Temple and Schur bounds for Mn₅ as a 5-site fragment of the triangular lattice

Sites 1, 2, 3 are Mn⁴⁺ (s = 3/2); sites 4, 5 are Mn³⁺ (s = 2). H = Σ J Sᵢ·Sⱼ over 5 bonds (model values, cm⁻¹):
J = 70 on 1–4, 2–5
J = 60 on 3–4
J = −10 on 1–3
J = −6 on 4–5
Bound E(S), the lowest energy of total spin S, and find the ground state's spin.

Bounds are rounded outwards (lower ones down, upper ones up), and the terms of Schur's sum are rounded up. Errors and differences come from the printed numbers.

With S(…) summing spins, H is H₀ = −10 S₁·S₃ + 60 S(1,3)·S₄ + 70 S₂·S₅ plus V = 10 S₁·S₄ − 6 S₄·S₅. If S(1,3), S(1,3,4) and S(2,5) have spins a, b and c, H₀ has Kambe's levels ε = −35 a(a+1) + 30 b(b+1) + 35 c(c+1) − 483.75. Piece by piece,
  10 S₁·S₄ ≥ −10×(3/2)×(2 + 1) = −45
  −6 S₄·S₅ ≥ −6×2×2 = −24
So V ≥ −45 − 24 = −69.

By Weyl, a sector's nth level is at least its nth ε − 69; ρ is this bound for n = 2. Its first Kambe state has ⟨H⟩ = η ≥ E, where each bond of V adds J × projection factors × the dot product of the groups it joins. V's squared elements w to other states follow from 6j symbols, and only nonzero ones are listed. Temple gives E ≥ η − Σw/(ρ − η) if η < ρ. The Schur complement gives E ≥ L if L < ρ and Σ w/(ε − 69 − L) ≤ η − L.

S = 1/2, 23 multiplets: (a, b, c) = (3, 1, 1/2) at ε = −817.5, (3, 1, 3/2) at −712.5, (2, 0, 1/2) at −667.5, (2, 1, 1/2) at −607.5, …
  η = −817.5 + 10×(1/2)×(−8) − 6×(−1)×2×(−1) = −869.5, and ρ = −781.5.
  To (3, 1, 3/2) at −712.5: w = 6²×1 = 36
  To (2, 1, 1/2) at −607.5: w = 10²×7/10 = 70
  To (3, 2, 3/2) at −592.5: w = 6²×6 = 216
  Temple: E ≥ −869.5 − 322/88 ≥ −873.16.
  Schur: L = −871.29 works, as 36/89.79 + 70/194.79 + 216/209.79 ≤ 0.40094 + 0.35937 + 1.02961 = 1.78992 ≤ 1.79.

S = 3/2, 40 multiplets: (a, b, c) = (3, 1, 1/2) at ε = −817.5, (3, 1, 3/2) at −712.5, (3, 2, 1/2) at −697.5, (2, 1, 1/2) at −607.5, …
  η = −817.5 + 10×(1/2)×(−8) − 6×(−1)×2×(1/2) = −851.5, and ρ = −781.5.
  To (3, 1, 3/2) at −712.5: w = 6²×5/2 = 90
  To (3, 2, 1/2) at −697.5: w = 6²×6 = 216
  To (2, 1, 1/2) at −607.5: w = 10²×7/10 = 70
  To (3, 2, 3/2) at −592.5: w = 6²×3 = 108
  Temple: E ≥ −851.5 − 484/70 ≥ −858.42.
  Schur: L = −856.07 works, as 90/74.57 + 216/89.57 + 70/179.57 + 108/194.57 ≤ 1.207 + 2.412 + 0.39 + 0.556 = 4.565 ≤ 4.57.

Diagonalization certifies −870.96381 ≤ E(1/2) ≤ −870.96380. Errors from that upper end, relative to η − E ≈ −869.5 + 870.9638 = 1.4638, with Schur and Ritz keeping the lowest Kambe states exactly:
  Weyl: ≥ −886.5 (1061%)
  Temple: ≥ −873.16 (150%)
  1 state: ≥ −871.29 (22%), ≤ −869.5 (100%)
  2 states: ≥ −871.19 (15%), ≤ −869.84 (77%)
  3 states: ≥ −871.19 (15%), ≤ −869.84 (77%)
  5 states: ≥ −870.96473 (0.064%), ≤ −870.9576 (0.42%)
  9 states: ≥ −870.96392 (<0.01%), ≤ −870.96284 (0.066%)
Second-order perturbation theory, −869.5 − 36/105 − 70/210 − 216/225 ≈ −871.14, is too low by 12% of η − E.

For other spins Weyl gives E(5/2) ≥ −781.5 from (3, 1, 3/2), E(7/2) ≥ −661.5 from (3, 2, 3/2), E(9/2) ≥ −486.5 from (3, 2, 5/2), and no less for the rest. So S = 1/2 is lowest, by between −856.07 + 870.9638 = 14.8938 and −851.5 + 870.96381 = 19.46381 cm⁻¹.